Choosing moments to bound the energy of a seven-site cluster with nine bonds in the attractive Hubbard model

The seven sites have one orbital each, and the nine bonds are 1–2–3–4, 6–7, 1–3, 2–4, 2–5, 3–5 and 3–6. The Hamiltonian is H = −t Σ hᵢⱼ + U Σ nᵢ↑nᵢ↓, where hᵢⱼ = Σσ (c†ᵢσ cⱼσ + h.c.) hops along a bond. Here t = 1 and U = −4, so energies are in units of t.

E₀ is the lowest energy of this finite lattice model with four electrons. Which of 10 families of constraints raise a lower bound on it most cheaply?

Bounds are rounded outwards (lower ones down, upper ones up). Unless stated otherwise, gaps and percentages come from the printed numbers.

The one-electron levels are −3.114, −1.078, 0 (twice), 0.565, 1.462 and 2.165, so four free electrons close a shell below a gap of 1.078, at a total of −8.38. With the interaction, the best determinant found gives E₀ ≤ −11.82309, and a Lanczos vector of spin 0 over 441 determinants gives E₀ ≤ −12.50249. Their difference, 0.67940, serves as the correlation energy.

A ground state makes the matrix ⟨A†B⟩ positive semidefinite for A, B in any list of operators, and has ⟨A†(Σnᵢ − 4)⟩ = 0, so the least ⟨H⟩ under these conditions is a lower bound. The first list has 1, cᵢσ, nᵢ, nᵢ↑nᵢ↓, cᵢ↑cᵢ↓, the spins Sᵢ and their adjoints. Averaging over spin rotations and the six permutations of the sites that preserve H leaves 86 unknown moments, and the bound is −16.38313, which up to rounding is the free value plus U for two pairs. No state has the optimal moments found. They make site 6 empty, single and double with probabilities p₀ = 0.478, p₁ = 0.000 and p₂ = 0.522, for which Cauchy–Schwarz limits √(⟨h₃₆⟩² + ⟨h₆₇⟩²) to √(8p₁)(√p₀ + √p₂) = 0.00, yet they have √(0.749² + 1.838²) = 1.98.

At site 2 the equations of motion are
  [c₂↑, H] = −c₁↑ − c₃↑ − c₄↑ − c₅↑ − 4n₂↓c₂↑,
  [n₂↓c₂↑, H] = −4n₂↓c₂↑ − (n₂↓c₁↑ − S⁻₂c₁↓ + c†₁↓c₂↑c₂↓) − (n₂↓c₃↑ − S⁻₂c₃↓ + c†₃↓c₂↑c₂↓) − (n₂↓c₄↑ − S⁻₂c₄↓ + c†₄↓c₂↑c₂↓) − (n₂↓c₅↑ − S⁻₂c₅↓ + c†₅↓c₂↑c₂↓).
They suggest some of these 10 candidates, each taken together with adjoints, spin-rotated images and i ↔ j:
- Hubbard operators: nᵢ↓cᵢ↑ on the 7 sites
- bond hops: c†ᵢσ cⱼσ′ on the 9 bonds
- bond pairs: cᵢσ cⱼσ′ on the 9 bonds
- charge-dressed electrons: nᵢcⱼ↑ on the 9 bonds
- pair-dressed holes: c†ⱼ↓cᵢ↑cᵢ↓ on the 9 bonds
- electron triples: cᵢ↑cᵢ↓cⱼ↑ on the 9 bonds
- distant pair dressings: c†ₖ↓cᵢ↑cᵢ↓ on the 8 pairs i, k two bonds apart
- distant hops: c†ᵢσ cₖσ′ on the 8 pairs i, k two bonds apart
- three-site density matrices: ρ ⪰ 0 on the 14 connected triples
- stationarity conditions: ⟨[H, A†B]⟩ = 0, true of any eigenstate, for A and B of the form cᵢ↑ or nᵢ↓cᵢ↑

Each round tries every candidate left. The table gives the share of the remaining gap that it closes, and in brackets the moments that it adds. Of those that close at least 2% and a third of the round's largest share, the best per added moment is kept. A row ends when its family is kept. We stop after six rounds. Figures for sets whose bounds aren't printed use unrounded values.

candidate | round 1 | round 2 | round 3 | round 4 | round 5 | round 6
Hubbard operators | 92% (32)
bond hops | 89% (98) | 36% (88) | 8% (69) | 0.2% (61) | 3% (51) | 2% (35)
bond pairs | 0% (53) | 0% (43) | 1% (35) | 1% (24) | <0.1% (19) | 0% (11)
charge-dressed electrons | 0% (91) | 65% (104)
pair-dressed holes | 0% (82) | 48% (106) | 73% (145)
electron triples | 0% (79) | 0% (69) | 1% (53) | 4% (18) | 5% (8) | 1% (8)
distant pair dressings | 0% (56) | 21% (74) | 37% (131) | 48% (138)
distant hops | 14% (71) | 0% (64) | 1% (48) | 1% (48) | 4% (35) | 3% (30)
three-site density matrices | 90% (382) | 77% (356) | 73% (296) | 70% (234) | 63% (226)
stationarity conditions | 0% (41) | 1% (28) | 1% (28) | 3% (28) | 1% (28) | 11% (14)

round | added | moments | largest block | seconds for the kept set | E₀ ≥ | gap/correlation energy
1 | Hubbard operators | 118 | 12 | 0.05 | −12.79379 | 43%
2 | charge-dressed electrons | 222 | 26 | 0.1 | −12.60303 | 15%
3 | pair-dressed holes | 367 | 40 | 0.1 | −12.52953 | 4.0%
4 | distant pair dressings | 505 | 51 | 0.3 | −12.51645 | 2.1%
5 | three-site density matrices | 731 | 51 | 0.5 | −12.50766 | 0.76%
6 | stationarity conditions | 745 | 51 | 1 | −12.50708 | 0.68%

The charge-dressed electrons work together with the Hubbard operators: they raise the bound by under 0.001 in round 1, but by 0.19076 in round 2. Once the Hubbard operators are in, the gain from three-site density matrices falls from 3.491 to 0.224. Leaving one family out of the final set multiplies its gap by 10 (Hubbard operators), 3.1 (charge-dressed electrons), 2.6 (pair-dressed holes), 1.47 (distant pair dressings), 3.0 (three-site density matrices) and 1.13 (stationarity conditions).

Here are some uncertified moments of the optima found, beside the symmetry-averaged trial state's. Spin correlations are left out where the energy needn't fix them yet.

moment | round 1 | round 2 | round 6 | trial state
⟨n₁⟩ | 0.385 | 0.253 | 0.221 | 0.219
⟨n₂⟩ | 0.672 | 0.700 | 0.709 | 0.707
⟨n₃⟩ | 0.734 | 0.722 | 0.698 | 0.696
⟨n₆⟩ | 0.892 | 1.087 | 1.151 | 1.154
⟨n₇⟩ | 0.548 | 0.732 | 0.780 | 0.786
⟨n₁↑n₁↓⟩ | 0.136 | 0.061 | 0.040 | 0.039
⟨n₂↑n₂↓⟩ | 0.207 | 0.212 | 0.207 | 0.206
⟨n₃↑n₃↓⟩ | 0.223 | 0.206 | 0.195 | 0.193
⟨n₆↑n₆↓⟩ | 0.369 | 0.454 | 0.482 | 0.484
⟨n₇↑n₇↓⟩ | 0.218 | 0.300 | 0.316 | 0.318
⟨h₁₂⟩ | 0.727 | 0.707 | 0.716 | 0.716
⟨h₁₃⟩ | 0.699 | 0.674 | 0.673 | 0.674
⟨h₂₃⟩ | 1.029 | 1.099 | 1.150 | 1.153
⟨h₃₆⟩ | 0.695 | 0.704 | 0.567 | 0.556
⟨h₆₇⟩ | 1.089 | 1.241 | 1.344 | 1.353
⟨S₁·S₂⟩ | – | – | −0.042 | −0.042
⟨S₁·S₃⟩ | – | – | −0.038 | −0.038
⟨S₂·S₃⟩ | – | – | −0.087 | −0.088
⟨S₃·S₆⟩ | – | – | −0.027 | −0.027

The mean occupations per one-electron orbital, each rounded on its own, are:

level | round 1 | round 2 | round 6 | trial state
−3.114 | 1.896 | 1.879 | 1.868 | 1.868
−1.078 | 1.325 | 1.591 | 1.692 | 1.699
0.000 | 0.254 | 0.077 | 0.028 | 0.025
0.565 | 0.185 | 0.233 | 0.213 | 0.209
1.462 | 0.072 | 0.093 | 0.111 | 0.113
2.165 | 0.014 | 0.051 | 0.061 | 0.060

With the multipliers checked in interval arithmetic, the families kept give −12.50708 ≤ E₀ ≤ −12.50249. For other values of U, here is the bracket with the first list and Hubbard operators, and the share of it that one more family closes.

U | −8 | −2 | 1 | 2 | 4 | 8 | 16
E₀ ≤ | −18.601 | −10.138 | −7.743 | −7.242 | −6.551 | −5.837 | −5.466
E₀ ≥ | −19.079 | −10.234 | −7.781 | −7.403 | −7.032 | −6.671 | −6.391
bond hops | 23% | 34% | 47% | 48% | 37% | 29% | 32%
bond pairs | 0% | 0% | 0% | 9% | 9% | 3% | 1%
charge-dressed electrons | 59% | 67% | 80% | 79% | 71% | 54% | 59%
pair-dressed holes | 37% | 45% | 48% | 50% | 32% | 20% | 18%
electron triples | 0% | 0% | 0% | 0% | 0% | 0% | 0%
distant pair dressings | 14% | 18% | 9% | 5% | 3% | 2% | 2%
distant hops | 0% | 0% | 0% | 0% | 1% | 2% | 1%
three-site density matrices | 77% | 74% | 83% | 85% | 85% | 71% | 72%
stationarity conditions | 2% | 2% | 1% | 3% | 6% | 8% | 14%